Two bosons in a one-dimensional trap with a point barrier

Two identical bosons A of mass 1 move on a continuous line, each in a harmonic trap with ħ = ω = 1, at whose centre sits a fixed point barrier B. Pairs repel by gδ(x − x′), with g(AA) = 5 and g(AB) = 3. E is the third level of odd parity.

Bounds are rounded outwards (lower ones down, upper ones up). Gaps come from the printed numbers.

In mass-scaled coordinates this is a plane oscillator, where a pair of reduced mass μ makes a δ line of strength γ = g√μ: 5√(1/2) = 3.5355 for AA and 3√1 = 3.0000 for AB. Each ordering fills a wedge of angle φ, with cos²φ = (1/2) × 1/1² = 1/2 (45.00°) for AAB and φ = 90° for ABA. Free levels are 2, 4, 4, 6, 6, 6, 8, 8, …, and hard cores on all three pairs give 3 + 180°/45.00° in AAB, so 4 ≤ E ≤ 7.

In the free states with (3, 0) and (1, 2) quanta along and across AA, √π V = 3.5355 × [[1, 0], [0, 1/2]] + 2 × 3.0000 × [[5/16, 0.1083], [0.1083, 7/16]] ≈ [[5.411, 0.650], [0.650, 4.393]], with eigenvalues 4.076 and 5.728, so first order estimates 4 + 5.728/√π = 7.232, beyond even the hard-core value.

Weinstein weakens each line by letting it act on only n Hermite modes. With G their free resolvent, each negative eigenvalue of 1/γ + G(ε) is a level lifted above ε. Take ε = 4.88 and the mode x exp(−x²/2), which leaves 3.38 for the motion across. On one line G = Γ(−1.44)/2Γ(−0.94) = −0.07299. Between lines whose directions differ by θ, √π G = Σⱼ C(2j, j) 4⁻ʲ cos²ʲ⁻¹θ (cos²θ − 2j sin²θ)/(2j + 2 − ε):
AA and AB, θ = 45.00°: √(1/2) × [−1/2.88 + (1/4)/0.88 − (9/32)/1.12 − (25/128)/3.12 − (245/2048)/5.12 + …], so the whole series gives G = −0.16666
AB and the other AB, θ = 180° − 90.00°: G = 0 at a right angle.
On AA and the normalized sum of the AB modes (whose coupling to AA gains √2), 1/γ + G = [[0.28284 − 0.07299, −0.23569], [−0.23569, 0.33333 − 0.07299 + 0]], with eigenvalues −0.0019 and 0.472. Of three free levels under 4.88, two can stay, so E ≥ 4.88. At 4.93, [[0.241, −0.248], [−0.248, 0.291]] lifts zero of three, too few.

Rayleigh–Ritz with polynomials in each wedge's polar coordinates gives upper bounds. Gaps are relative to the shift from 4, about 1.72.
n | trial functions | lower | upper | gap | time
1 | hard cores | 4.88 | 7.00 | 123% | 40 ms
2 | hard cores | 5.36 | 7.00 | 95% | 50 ms
4 | 40 | 5.710 | 5.721 | 0.64% | 50 ms
8 | 84 | 5.71592 | 5.71635 | 0.025% | 80 ms
16 | 180 | 5.716297 | 5.716348 | 0.0030% | 0.16 s
32 | 288 | 5.7163399 | 5.7163472 | 0.00042% | 0.39 s
So 5.7163399 ≤ E ≤ 5.7163472. Eight modes give 4.688 without AA (whose trial ⟨V⟩ is 0.395) and 4.726 without AB (whose trial ⟨V⟩ is 0.441).

The same methods enclose the other low levels of this symmetry.
level | free | bounds (lower at n = 8) | all cores hard
lowest | 2 | [3.840249, 3.840336] | 1 + 180°/45.00° ≈ 5.000 in AAB
second | 4 | [4.770239, 4.770240] | 1 + 360°/90.00° ≈ 5.000 in ABA
fourth | 6 | [6.736397, 6.736398] | 3 + 360°/90.00° ≈ 7.000 in ABA
fifth | 6 | [7.525337, 7.525340] | 5 + 180°/45.00° ≈ 9.000 in AAB
sixth | 6 | [7.6159, 7.6173] | 1 + 360°/45.00° ≈ 9.000 in AAB

Scaling all couplings:
g(AA), g(AB) | lower at n = 16 | upper
0.5, 0.3 | 4.2995990 | 4.2996002
2.5, 1.5 | 5.140169 | 5.140203
10, 6 | 6.238972 | 6.239003
50, 30 | 6.8315320 | 6.8315337